A strict-correlation bound on the ground state of three electrons hopping on 8 sites in a row

A finite lattice model has three spin-½ electrons, at most two per site. The sites are at A 0, B 1, C 2, D 3, E 4, F 5, G 6, H 7. The gate-screened pair energy 100(1/r − 1/√(r² + 36)) is rounded to w = 84, 34, 18, 11, 7, 5, 3 at distances r = 1, 2, 3, 4, 5, 6, 7. A pair on one site has w = 250. A neutralizing background, −(3/8)Σ_j w_ij, gives the rounded site energies v = A −155, B −185, C −196, D −200, E −200, F −196, G −185, H −155. With n_i counting the particles on site i, the Hamiltonian is Ĥ = T + Σ v_i n_i + W, where W is the total repulsion and T hops with amplitude −t = −20 along the bonds AB, BC, CD, DE, EF, FG, GH. E₀ is its lowest eigenvalue.

Bounds are rounded outwards (lower ones down, upper ones up). Gaps come from the printed numbers.

The pair energies are
    A   B   C   D   E   F   G   H
A 250  84  34  18  11   7   5   3
B     250  84  34  18  11   7   5
C         250  84  34  18  11   7
D             250  84  34  18  11
E                 250  84  34  18
F                     250  84  34
G                         250  84
H                             250

Upper bounds. Without hopping, a best configuration (list of occupied sites) is BDG, with repulsion 34 + 7 + 18 = 59 and site energy −570, so E₀ ≤ −511. A trial vector from diagonalizing 224 states of least |S_z| gives E₀ ≤ −579.78, with ⟨n⟩ = A 0.22, B 0.61, C 0.22, D 0.45, E 0.45, F 0.22, G 0.61, H 0.22. Gaps are relative to the 68.78 that hopping gains.

Lower bounds. For any potential u, Ĥ = (T + Σ (v_i + u_i) n_i) + (W − Σ u_i n_i). The first part describes free fermions, and is at least the sum of its lowest filled levels, which are rounded down here. The second is classical, and is at least its minimum over the 112 configurations.
1. Take u = 0. The filled levels sum to −2·233.91 − 219.93 = −687.75. The classical minimum is 32, at ADH (tied with AEH). So E₀ ≥ −655.75 (gap 110%).
2. Take u = −v, which leaves bare hopping. The filled levels sum to −2·37.59 − 30.65 = −105.83. The classical minimum is 59 − 570 = −511, at BDG (tied with BEG). So E₀ ≥ −616.83 (gap 54%).
3. Take the mean field of the trial occupations, Σ_{j≠i} w_ij ⟨n_j⟩ + 125⟨n_i⟩, rounded and shifted: u = (0, 39, 47, 53, 53, 47, 39, 0). The filled levels sum to −2·185.60 − 179.63 = −550.83. The classical minimum is 59 − 131 = −72, at BDG (tied with BEG). So E₀ ≥ −622.83 (gap 63%).
4. Maximize over u, which is Kohn–Sham theory with the strictly correlated functional, and round: u = (0, 20, 40, 40, 40, 40, 20, 0). The filled levels sum to −2·197.10 − 190.92 = −585.12. The classical minimum is 59 − 80 = −21, at ACF (tied with ADF, BDF, BDG, BEG, CEG, CEH and CFH). So E₀ ≥ −606.12 (gap 38%).

Before u is rounded, mixtures of the free ground states and of the classical minima share one density, A 0.13, B 0.49, C 0.44, D 0.43, E 0.43, F 0.44, G 0.49, H 0.13 (uncertified; rounding makes them total 2.98). The determinant of the filled levels is itself a trial state, with energy at most −518.7. The gap of 26.34 has two sources: the trial vector lies 16.70 above step 4's sum of levels and 9.64 above its classical minimum. Eight of the vector's likeliest configurations are
configuration | repulsion W | Σu | W − Σu above its minimum | probability
BDG | 34 + 7 + 18 = 59 | 80 | 0 | 0.173
BEG | 18 + 7 + 34 = 59 | 80 | 0 | 0.173
ADG | 18 + 5 + 18 = 41 | 60 | 2 | 0.066
BEH | 18 + 5 + 18 = 41 | 60 | 2 | 0.066
BDF | 34 + 11 + 34 = 79 | 100 | 0 | 0.064
CEG | 34 + 11 + 34 = 79 | 100 | 0 | 0.064
AEG | 11 + 5 + 34 = 50 | 60 | 11 | 0.045
BDH | 34 + 5 + 11 = 50 | 60 | 11 | 0.045

Changing the hopping, with u optimized anew and each gap relative to that hopping's gain:
t | E₀ ≥, with u = 0 | E₀ ≥, best u | E₀ ≤ | gap
2 | −572.6 | −516.03 | −514.05 | 65%
5 | −584.4 | −529.08 | −521.70 | 69%
15 | −631.0 | −579.93 | −558.69 | 45%
20 | −655.8 | −606.12 | −579.78 | 38%
50 | −809.6 | −764.39 | −718.10 | 22%
200 | −1599.1 | −1557.80 | −1484.30 | 7.6%